Barta's bound for the XY model on a 20-site fragment of the honeycomb lattice

For 20 spins 1/2, H = Σ (SᵢˣSⱼˣ + SᵢʸSⱼʸ) over 23 bonds: 1–2, 1–4, 2–5, 3–4, 4–7, 5–6, 5–8, 6–9, 7–8, 7–12, 8–13, 9–10, 9–14, 11–12, 12–15, 13–14, 13–16, 14–17, 15–16, 16–19, 17–18, 17–20, 19–20. Bound the lowest energy E with total Sᶻ = 0, and the step from E to the lowest energy with Sᶻ = 1.

Bounds are rounded outwards (lower ones down, upper ones up) unless marked “about”, and the stars' minima are rounded down. Errors and the step's range come from the printed bounds.

Rotating the sublattice {1,3,5,7,9,11,13,15,17,19} by π about z (Marshall) makes every exchange element −1/2, so E ≥ min Hψ/ψ for any ψ > 0 on the 184,756 configurations with 10 spins down. If a counts antiparallel bonds, ψ = 1 has Hψ/ψ = −0.5a. As a is at most 23 and averages 23×2×10×10/(20×19) = 230/19, −11.5 ≤ E ≤ −6.052.

Take ψ = tᵃ with t = 1.18. Exchanging an antiparallel bond's spins adds −½t^(the change in a) to the diagonal energy. The worst configuration at each a:
a | configurations | down spins of the worst | Hψ/ψ
23 | 2 | {1,3,5,7,9,11,13,15,17,19} | −½(6t⁻² + 8t⁻³ + 9t⁻⁴) ≥ −6.911
21 | 24 | {2,4,5,7,9,11,13,15,17,19} | −½(2 + 2t⁻¹ + 7t⁻² + 5t⁻³ + 5t⁻⁴) ≥ −7.173
20 | 84 | {2,4,6,8,10,11,13,15,17,19} | −½(4 + 2t⁻¹ + 8t⁻² + 6t⁻³) ≥ −7.547
19 | 338 | {1,3,5,8,9,11,13,15,17,19} | −½(t⁴ + 2 + 4t⁻¹ + 6t⁻² + 4t⁻³ + 2t⁻⁴) ≥ −7.552
18 | 1278 | {1,4,6,8,10,11,13,15,17,19} | −½(t² + 7 + 3t⁻¹ + 4t⁻² + 3t⁻³) ≥ −7.817
17 | 3568 | {1,3,5,8,10,12,14,15,17,19} | −½(2t + 9 + 4t⁻¹ + 2t⁻²) ≥ −8.094
16 | 7948 | {2,3,5,7,9,12,14,16,18,19} | −½(2t² + 10 + 4t⁻¹) ≥ −8.088
15 | 15,176 | {2,3,5,8,10,12,14,15,17,19} | −½(t³ + 2t² + t + 8 + 2t⁻¹ + t⁻²) ≥ −8.011
14 | 22,818 | {2,4,6,7,9,12,14,15,17,19} | −½(2t⁴ + 2t² + 2t + 2 + 4t⁻¹ + 2t⁻²) ≥ −7.925
13 | 28,920 | {1,4,6,7,9,11,13,16,18,19} | −½(2t³ + 4t² + 7) ≥ −7.928
12 | 30,564 | {1,4,6,7,9,12,14,15,17,19} | −½(2t⁴ + t³ + 4t² + t + 1 + 2t⁻¹ + t⁻²) ≥ −7.842
11 | 27,928 | {1,4,6,9,11,13,14,16,18,19} | −½(t⁴ + 2t³ + 6t² + 2) ≥ −7.790
10 | 21,386 | {2,3,5,8,10,11,13,16,18,19} | −½(2t⁴ + 2t³ + 6t²) ≥ −7.760
9 | 13,696 | {1,3,4,6,9,11,13,14,16,19} | −½(3t⁴ + 2t³ + 4t²) ≥ −7.336
8 | 7140 | {1,4,7,8,9,10,13,14,16,19} | −½(3t⁴ + 2t³ + 3t²) ≥ −6.640
7 | 2758 | {1,2,3,4,9,10,13,14,15,16} | −½(3t⁴ + 4t³) ≥ −6.195
6 | 854 | {3,4,7…14} | −½(3t⁴ + 3t³) ≥ −5.373
5 | 248 | {3…10,13,14} | −½(3t⁴ + 2t³) ≥ −4.552
4 | 20 | {1,3,4,7,8,11,12,13,15,16} | −½(2t⁴ + t³ + t²) ≥ −3.457
3 | 6 | {1…10} | −½(3t⁴) ≥ −2.909
So E ≥ −8.094. Raising t worsens the row a = 16, and lowering it a = 17. Numerically, those values of a hold 17% and 12% of the true state's weight.

For comparison, a star of d bonds with Sᶻ = m has its lowest level at −Δ/4 − ½√((d+1)²/4 + (Δ² − 1)m²) if |m| ≤ (d − 1)/2, where Δ = 0 is the zz coupling. Its polarized states, at Δd/4, lie higher. H is the sum of the stars of 1, 2 and 3 bonds around {1,3,5,7,9,11,13,15,17,19}, with the minima −2/4, −½√(1.5² − 1×0.5²) and −4/4, so E ≥ −2×0.5 − 3×0.708 − 5×1 = −8.124.

The eigenvector certifies −6.90622 ≤ E ≤ −6.90621. Barta's and Rayleigh's bounds, each optimized, with parameters counted after symmetry and errors relative to that upper end:
  tᵃ (1 parameter, 0.3 s): −8.090 (17%) and −6.700 (3.0%)
  a factor per bond (12 parameters, 0.6 s): −7.767 (12%) and −6.759 (2.1%)
  + pairs at distance 2 (30 parameters, 2 s): −7.340 (6.3%) and −6.862 (0.64%)
  + all pairs (90 parameters, 14 s): −7.096 (2.7%) and −6.8978 (0.12%)
Rayleigh's best t is about 1.254, and at its unrounded value Barta's bound is about −9.2.

With 9 spins down, such functions give [−7.043, −6.8341]. So by them alone the step lies between −7.043 + 6.8978 = −0.1452 and −6.8341 + 7.096 = 0.2619, which doesn't even show its sign. That sector's eigenvector certifies [−6.84269, −6.84268], and the two eigenvectors narrow the difference to [0.06352, 0.06354].